Proving the ground-state spin of a seven-site cluster with 10 bonds as a hopping varies

The seven sites have one orbital each, and the 10 bonds are 1–2–…–7, 1–6, 1–7, 4–7 and 5–7. The Hamiltonian is H = −t Σ hᵢⱼ + U Σ nᵢ↑nᵢ↓, where hᵢⱼ = Σσ (c†ᵢσ cⱼσ + h.c.) hops along a bond. Here t = −1 and U = 8, so energies are in units of |t|.

Let H(λ) be this Hamiltonian with the hopping on 1–7 and 4–7 multiplied by λ. E(S) is the finite model's lowest energy with four electrons and total spin S. Which spin is lowest at each point of 0.2 ≤ λ ≤ 2?

Lower bounds are rounded down (after a tiny safety margin that can shift even round values), intervals where the spin is proved are rounded inwards, and those that contain a crossing outwards. Percentages come from the printed intervals.

Values on a grid prove nothing in between, but each E is a minimum of functions linear in λ, and so is concave. It therefore lies above the chord through any two lower bounds, between their points, and below the straight line ⟨H(λ)⟩ of any one trial state, whose slope is that state's hopping energy on the scaled bonds per unit λ. The lower bounds below come from verified Cholesky factorizations (the numbers of multiplets are 196 for S = 0 and 210 for S = 1; 0.3 s in all), and the lines from the lowest state at each point, rounded upwards.

λ | E(0) ≥ | line above E(0) | E(1) ≥ | line above E(1) | other spins ≥
0.2 | −4.9808 | −5.1341 + 0.7671λ | −4.9607 | −5.0231 + 0.3126λ | −4.8809
0.25 | −4.9448 | −5.112 + 0.6692λ | −4.9474 | −5.002 + 0.2189λ | −4.8975
0.5 | −4.8572 | −4.8428 − 0.0287λ | −5.0097 | −4.7883 − 0.4427λ | −5.0001
0.7 | −4.9347 | −4.4165 − 0.74λ | −5.1134 | −4.7007 − 0.5894λ | −5.1031
1 | −5.2975 | −4.0367 − 1.2607λ | −5.3746 | −4.3044 − 1.07λ | −5.2887
1.195 | −5.5919 | −3.5387 − 1.718λ | −5.5924 | −4.2091 − 1.1574λ | −5.4273
1.2 | −5.6005 | −3.5326 − 1.7231λ | −5.5982 | −4.207 − 1.1592λ | −5.4310
1.5 | −6.1554 | −3.2186 − 1.9578λ | −5.9844 | −3.2193 − 1.8432λ | −5.6692
2 | −7.1994 | −2.8021 − 2.1986λ | −7.0086 | −2.6271 − 2.1906λ | −6.1232

The lines above E(0) from λ = 1.5 and 2 meet at λ ≈ 1.72965, at a height of −6.6049. The nearest rival chord, under E(1), is at −6.4548 there and clears both ends too, so S = 0 on that whole interval. Between λ = 1.5 and 1.2, the chord under E(1) minus the line −3.2186 − 1.9578λ above E(0) goes from 0.1709 to −0.03024, which gives S = 0 from 1.5 down to 1.246. Between λ = 0.25 and 0.2, the chord under E(0) minus the line −5.002 + 0.2189λ above E(1) goes from 0.002475 to −0.02258, which gives S = 1 from 0.25 down to 0.2451. The points were chosen one at a time, each near the middle of a long stretch that was still open. Using every interval's chords and the lines from its two ends, they decide this much:

point added | proved | share of the range left open
0.2 and 2 | S = 0 on (0.2, 0.21) and (1.83, 2) | 90%
1 | S = 0 on (0.2, 0.21) and (1.67, 2); S = 1 on (0.89, 1.09) | 70%
0.5 | S = 0 on (0.2, 0.22) and (1.67, 2); S = 1 on (0.33, 0.57) and (0.83, 1.09) | 53%
1.5 | S = 0 on (0.2, 0.22) and (1.27, 2); S = 1 on (0.33, 0.57) and (0.83, 1.11) | 29%
0.7 | S = 0 on (0.2, 0.22) and (1.27, 2); S = 1 on (0.33, 1.11) | 15%
1.2 | S = 0 on (0.2, 0.22) and (1.2, 2); S = 1 on (0.33, 1.19) | 6.7%
0.25 | S = 0 on (0.2, 0.2433) and (1.1965, 2); S = 1 on (0.2451, 1.193) | 0.29%
1.195 | S = 0 on (0.2, 0.2433) and (1.1963, 2); S = 1 on (0.2451, 1.1956) | 0.14%

The singlet and the triplet cross somewhere in 0.2433 ≤ λ ≤ 0.2451. At λ = 0.25 their lines' slopes are 0.6692 and 0.2189, so raising λ favours the triplet. The triplet and the singlet cross somewhere in 1.1956 ≤ λ ≤ 1.1963. At λ = 1.195 their lines' slopes are −1.1574 and −1.718, so raising λ favours the singlet.